32 bosons on Haldane's sphere at 2l = 14 with V₀ and V₂ repulsion

N = 32 bosons share the 15 orbitals of one Landau level on a sphere, a finite shell with l = 7. That is the value 2l = (1/2) N − 2 of the Read–Rezayi ν = 2 state. With n_m the number of pairs of angular momentum 2l − m (m even), and Haldane's pseudopotentials V_m as coefficients,
H = n₀ + 0.5 n₂.
Bound the ground-state energy E.

Bounds are rounded outwards (lower ones down, upper ones up), and the certificate's constant down. Gaps come from the printed numbers, and the shares of the excess are rounded to sum to 100%.

The 8 numbers n_m ≥ 0 sum to 496. Spread evenly over the pair states they give 171.53, the mean energy of all 2.4×10¹¹ states. The occupations 7 0 0 0 0 0 0 18 0 0 0 0 0 0 7 of the L_z orbitals give E ≤ 125.58. An unrestricted condensate (60 ms) gives E ≤ 130.93. Gaps to the best upper bound are given as shares of the 45.95 gained below that mean.

Minimizing ⟨H⟩ over mean n_m, under conditions that every state obeys, bounds E from below. The rank-k density multipole has the square G_k = 32 + 2 Σ R_k(m) n_m ≥ 0, where the 6j symbol in R_k(m) = 15(−1)^m{7 7 14−m; 7 7 k} makes it a polynomial in x = (14 − m)(15 − m)/112 − 1: R₁ = x, R₂ = (336 x² + 3 x − 112)/221.
The G_k with k ≤ 1 leave the bound at the trivial 0.
With G₁ and G₂ alone, the minimum 88.12 has n₀ ≈ 88.12, n₄ ≈ 320.50 and n₁₄ ≈ 87.38, where R₂ ≈ 0.669, −0.507, 1.000 and G₁ = G₂ = 0. Dually, with rounded multipliers, every V_m ≥ 0.2097 + 0.6027 R₁ + 0.3929 R₂, and Σ R_k n_m ≥ −16, so E ≥ 496·0.2097 − 16·0.9956 ≥ 88.08.
With G₁, …, G₃ alone, the minimum 92.05 has n₀ ≈ 92.05, n₄ ≈ 305.33, n₁₀ ≈ 17.92 and n₁₂ ≈ 80.70, where R₃ ≈ 0.446, 0.004, −0.137, −0.693 and G₁ = G₂ = G₃ = 0. Dually, again with rounded multipliers, every V_m ≥ 0.2197 + 0.5024 R₁ + 0.4172 R₂ + 0.1379 R₃, so E ≥ 496·0.2197 − 16·1.0575 ≥ 92.05.
With G₁, …, G₆ alone, the minimum 97.86 has n₀ ≈ 95.25, n₂ ≈ 5.23, n₄ ≈ 274.43, n₈ ≈ 65.57 and n₁₄ ≈ 55.52, where R₆ ≈ 0.055, 0.400, −0.333, 0.191, 1.000 and G₁ = G₂ = G₅ = G₆ = 0.
With G₁, …, G₈ alone, the minimum 107.37 has n₀ ≈ 81.69, n₂ ≈ 51.36, n₄ ≈ 215.12, n₆ ≈ 53.48, n₈ ≈ 16.44, n₁₂ ≈ 64.61 and n₁₄ ≈ 13.30, where R₇ ≈ 0.020, 0.354, −0.182, 0.261, −0.360, 0.133, −1.000 and G₁ = G₂ = G₃ = G₅ = G₆ = G₇ = 0.
Each row gives the bound, and the multipole that its minimum violates most, both from unrounded n_m.
conditions | E ≥ | gap | worst multipole | time
G_k, k ≤ 1 | 0.00 | 273% | G₂ = −463 | <1 ms
G_k, k ≤ 2 | 88.12 | 82% | G₇ = −256 | <1 ms
G_k, k ≤ 3 | 92.05 | 73% | G₆ = −164 | <1 ms
G_k, k ≤ 4 | 92.05 | 73% | G₆ = −164 | <1 ms
G_k, k ≤ 5 | 92.05 | 73% | G₆ = −164 | <1 ms
G_k, k ≤ 6 | 97.86 | 60% | G₇ = −219 | <1 ms
G_k, k ≤ 8 | 107.37 | 40% | all ≥ 0 | <1 ms

A rounded certificate for the full linear program subtracts
0.2644 G₁ + 0.1683 G₂ + 0.0246 G₃ + 0.0641 G₅ + 0.1038 G₆ + 0.0489 G₇
from H, leaving the constant −21.57120 and pair energies ≥ 0.25980. So E ≥ 496·0.25980 − 21.57120 ≥ 107.28. The best trial state's excess of 18.30 over that sits, by unrounded values, in G₁ (29%), G₂ (22%), G₆ (20%), G₇ (11%), G₅ (11%) and G₃ (3%), with the other 4% in smaller terms. The unrounded certificate, which isn't printed, proves the stronger 107.37.

In all, 107.37 ≤ E ≤ 125.58, with the lower bound from the unrounded certificate.

The mean n_m at each optimum, and the structure factor from all the unrounded n_m (uncertified):
m | x | spread evenly | linear program | best trial
0 | 0.88 | 119.87 | 81.69 | 88.38
2 | 0.39 | 103.33 | 51.36 | 74.39
4 | −0.02 | 86.80 | 215.12 | 165.08
6 | −0.36 | 70.27 | 53.48 | 68.87
8 | −0.63 | 53.73 | 16.44 | 19.05
10 | −0.82 | 37.20 | 0 | 28.71
12 | −0.95 | 20.67 | 64.61 | 34.78
14 | −1.00 | 4.13 | 13.30 | 16.73
G_k/32 for k = 1, …, 12, linear program: 0, 0, 0, 9.48, 0, 0, 0, 3.45, 6.65, 3.78, 4.74, 2.27.
Best trial: 0.62, 0.74, 0.80, 6.95, 0.94, 1.13, 1.31, 3.72, 3.89, 5.01, 3.27, 2.84.

Adding ⟨H⟩ ≤ 125.58 and extremizing each quantity proves that every ground state has 62.62 ≤ ⟨n₀⟩ ≤ 125.58, ⟨n₂⟩ ≤ 125.92, 22.09 ≤ ⟨G₄⟩ ≤ 326.35 and G₁ ≤ 66.5. As L(L + 1) = 56 G₁, its angular momentum is L ≤ 60, out of a possible 224.